Order of two Bloch levels at X in a face-centred cubic lattice with space group F4̄3c

A particle in the infinite continuum has H = −∇² + V, with

V = 6 C₁ + 2.5 C₂
C₁ = sin 2x sin 2y sin 2z
C₂ = sin 5x sin 3y sin z − sin 5x sin y sin 3z + cyclic

Lengths are in units of a/2π and energies of (2πħ/a)²/2m, for a cube of side a. Reciprocal vectors G = (h, j, l) have integer entries that are all even or all odd, and |G|² = h² + j² + l².

At Bloch vector k = (1, 0, 0), sector A is even under (x, y, z) → (−x, −y, z) and (x, z, y + π). Sector B is even under (x, z, y + π), and odd under (−x, −z, y + π). Bound their lowest levels, E_A and E_B, and Δ = E_B − E_A. “+ cyclic” adds the two images, under x → y → z → x, of all the terms before it in its sum.

Bounds are rounded outwards (lower ones down, upper ones up), and each term in a sum's upper bound is rounded up. Percentages, and bounds on Δ for this V, come from the printed numbers.

Term by term V ≥ −(6×1 + 2.5×6) = −21, and subdividing the cell proves V ≥ v = −7.99.

Sector A has symmetrized waves of kinetic energy 1, 5, 9, …, of which eight are needed.

function | kinetic energy t | mean square
f₁ = cos x | 1 | 1/2
f₂ = sin x sin 2y sin 2z | 9 | 1/8
f₃ = sin 3x sin 2y sin 2z | 17 | 1/8
f₄ = sin 4x sin 3y sin z − sin 4x sin y sin 3z | 26 | 1/4
f₅ = sin 2x sin 5y sin z − sin 2x sin y sin 5z | 30 | 1/4
f₆ = sin 2x sin 5y sin 3z − sin 2x sin 3y sin 5z | 38 | 1/4
f₇ = sin 4x sin 5y sin z − sin 4x sin y sin 5z | 42 | 1/4
f₈ = sin 6x sin 3y sin z − sin 6x sin y sin 3z | 46 | 1/4

C₁f₁ = (1/2) f₂ + (1/2) f₃
C₂f₁ = (1/2) f₄ − (1/2) f₅ + (1/2) f₆ − (1/2) f₇ + (1/2) f₈
Vf₁ = 3 f₂ + 3 f₃ + 1.25 f₄ − 1.25 f₅ + 1.25 f₆ − 1.25 f₇ + 1.25 f₈

So f₁ has energy θ = 1, and squared couplings (after normalization) w₂ = 3²/4 = 2.25, w₃ = 3²/4 = 2.25, w₄ = 1.25²/2 = 0.78125, w₅ = 1.25²/2 = 0.78125, w₆ = 1.25²/2 = 0.78125, w₇ = 1.25²/2 = 0.78125 and w₈ = 1.25²/2 = 0.78125. Orthogonal to f₁, H ≥ t + v ≥ 5 − 7.99 = −2.99. By the Schur complement, any E below −2.99 with Σ w/(t + v − E) ≤ θ − E is a lower bound. At E = −3 the sum is 2.25/4.01 + 2.25/12.01 + 0.78125/21.01 + 0.78125/25.01 + 0.78125/33.01 + 0.78125/37.01 + 0.78125/41.01 ≤ 0.562 + 0.188 + 0.038 + 0.032 + 0.024 + 0.022 + 0.020 = 0.886, and θ − E = 4, so E_A ≥ −3. Temple's inequality gives nothing from f₁, since −2.99, the bound on the sector's second level, doesn't exceed θ. V averages 0 in f₂, so f₁ + u f₂ has energy (1 + 1.5 u + 2.25 u²)/(1 + 0.25 u²), and u = −0.36 gives E_A ≤ 0.73.

Sector B starts at t = 1, 5, 9, …, of which nine are needed.

function | t | mean square
g₁ = sin x | 1 | 1/2
g₂ = cos x sin 2y sin 2z | 9 | 1/8
g₃ = cos 3x sin 2y sin 2z | 17 | 1/8
g₄ = cos 4x sin 3y sin z − cos 4x sin y sin 3z | 26 | 1/4
g₅ = cos 2x sin 5y sin z − cos 2x sin y sin 5z | 30 | 1/4
g₆ = sin 5y sin 3z − sin 3y sin 5z | 34 | 1/2
g₇ = cos 2x sin 5y sin 3z − cos 2x sin 3y sin 5z | 38 | 1/4
g₈ = cos 4x sin 5y sin z − cos 4x sin y sin 5z | 42 | 1/4
g₉ = cos 6x sin 3y sin z − cos 6x sin y sin 3z | 46 | 1/4

C₁g₁ = (1/2) g₂ − (1/2) g₃
C₂g₁ = (1/2) g₄ − (1/2) g₅ + (1/2) g₆ − (1/2) g₇ + (1/2) g₈ − (1/2) g₉
Vg₁ = 3 g₂ − 3 g₃ + 1.25 g₄ − 1.25 g₅ + 1.25 g₆ − 1.25 g₇ + 1.25 g₈ − 1.25 g₉

Here θ = 1, and w₂ = 3²/4 = 2.25, w₃ = 3²/4 = 2.25, w₄ = 1.25²/2 = 0.78125, w₅ = 1.25²/2 = 0.78125, w₆ = 1.25² = 1.5625, w₇ = 1.25²/2 = 0.78125, w₈ = 1.25²/2 = 0.78125 and w₉ = 1.25²/2 = 0.78125. E must stay below 5 − 7.99 = −2.99. At E = −3 the sum is 2.25/4.01 + 2.25/12.01 + 0.78125/21.01 + 0.78125/25.01 + 1.5625/29.01 + 0.78125/33.01 + 0.78125/37.01 + 0.78125/41.01 ≤ 0.562 + 0.188 + 0.038 + 0.032 + 0.054 + 0.024 + 0.022 + 0.020 = 0.940, and θ − E = 4, so E_B ≥ −3. Temple fails, as −2.99 ≤ θ. V averages 0 in g₂, so g₁ + u g₂ has energy (1 + 1.5 u + 2.25 u²)/(1 + 0.25 u²), and u = −0.36 gives E_B ≤ 0.73.

So far −3.73 ≤ Δ ≤ 3.73, which leaves the order open. Now let P project on a sector's n functions of least kinetic energy, listed above or not. Ritz's upper bound ignores the rest. Schur's lower bound keeps the couplings to them, but lowers V to −7.99 among them. Aronszajn's lowers W = V + 7.99 ≥ 0 to WP(PWP)⁻¹PW, and also bounds the second level, which Temple's inequality needs.

sector | n | Ritz (upper) | Schur | Aronszajn | Temple | (upper − best lower)/splitting | time
A | 1 | 1.00 | −3.00 | −3.00 | no bound | 9876% | 4 ms
A | 5 | 0.72 | 0.28 | 0.31 | −4.22 | 1012% | 5 ms
A | 12 | 0.58 | 0.41 | 0.42 | −0.43 | 395% | 7 ms
A | 28 | 0.516 | 0.440 | 0.443 | −0.079 | 180% | 13 ms
A | 63 | 0.4563 | 0.4545 | 0.4545 | 0.4291 | 4.4% | 29 ms
A | 139 | 0.454780 | 0.454693 | 0.454694 | 0.452539 | 0.21% | 94 ms
A | 209 | 0.454711 | 0.454698 | 0.454698 | 0.454339 | 0.032% | 0.2 s
B | 1 | 1.00 | −3.00 | −3.00 | no bound | 9876% | 3 ms
B | 5 | 0.72 | 0.25 | 0.28 | −5.25 | 1086% | 5 ms
B | 12 | 0.58 | 0.36 | 0.37 | −0.76 | 518% | 7 ms
B | 28 | 0.52 | 0.38 | 0.39 | −0.39 | 321% | 12 ms
B | 63 | 0.4163 | 0.4139 | 0.4140 | 0.3815 | 5.7% | 27 ms
B | 139 | 0.41431 | 0.41418 | 0.41418 | 0.41140 | 0.32% | 0.1 s
B | 209 | 0.414210 | 0.414194 | 0.414194 | 0.413740 | 0.040% | 0.2 s

Hence −0.040517 ≤ Δ ≤ −0.040488, and B is lower. The table's percentages take the splitting as 0.0405025. Among all the levels at this k (uncertified), E_A is band 2 and E_B is band 1.

First-order perturbation theory gives Δ = 0, missing the splitting. Second order gives 1 − 2.25/8 − 2.25/16 − 0.78125/25 − 0.78125/29 − 0.78125/37 − 0.78125/41 − 0.78125/45 ≈ 0.46240 for A, which is provably too high, by about 19% of |Δ|. For B it gives 1 − 2.25/8 − 2.25/16 − 0.78125/25 − 0.78125/29 − 1.5625/33 − 0.78125/37 − 0.78125/41 − 0.78125/45 ≈ 0.41506, which is provably too high, by about 2.1% of |Δ|.

By Hellmann–Feynman, ⟨C⟩ is a level's slope in that term's amplitude. Every term has mean 0 in f₁ and g₁. The means in the converged states are uncertified, and the last column is proved.

term | mean in state A | in state B | Δ without the term
C₁ | −0.14 | −0.14 | [−0.0460, −0.0459]
C₂ | −0.09 | −0.13 | [−0.000001, 0.000001]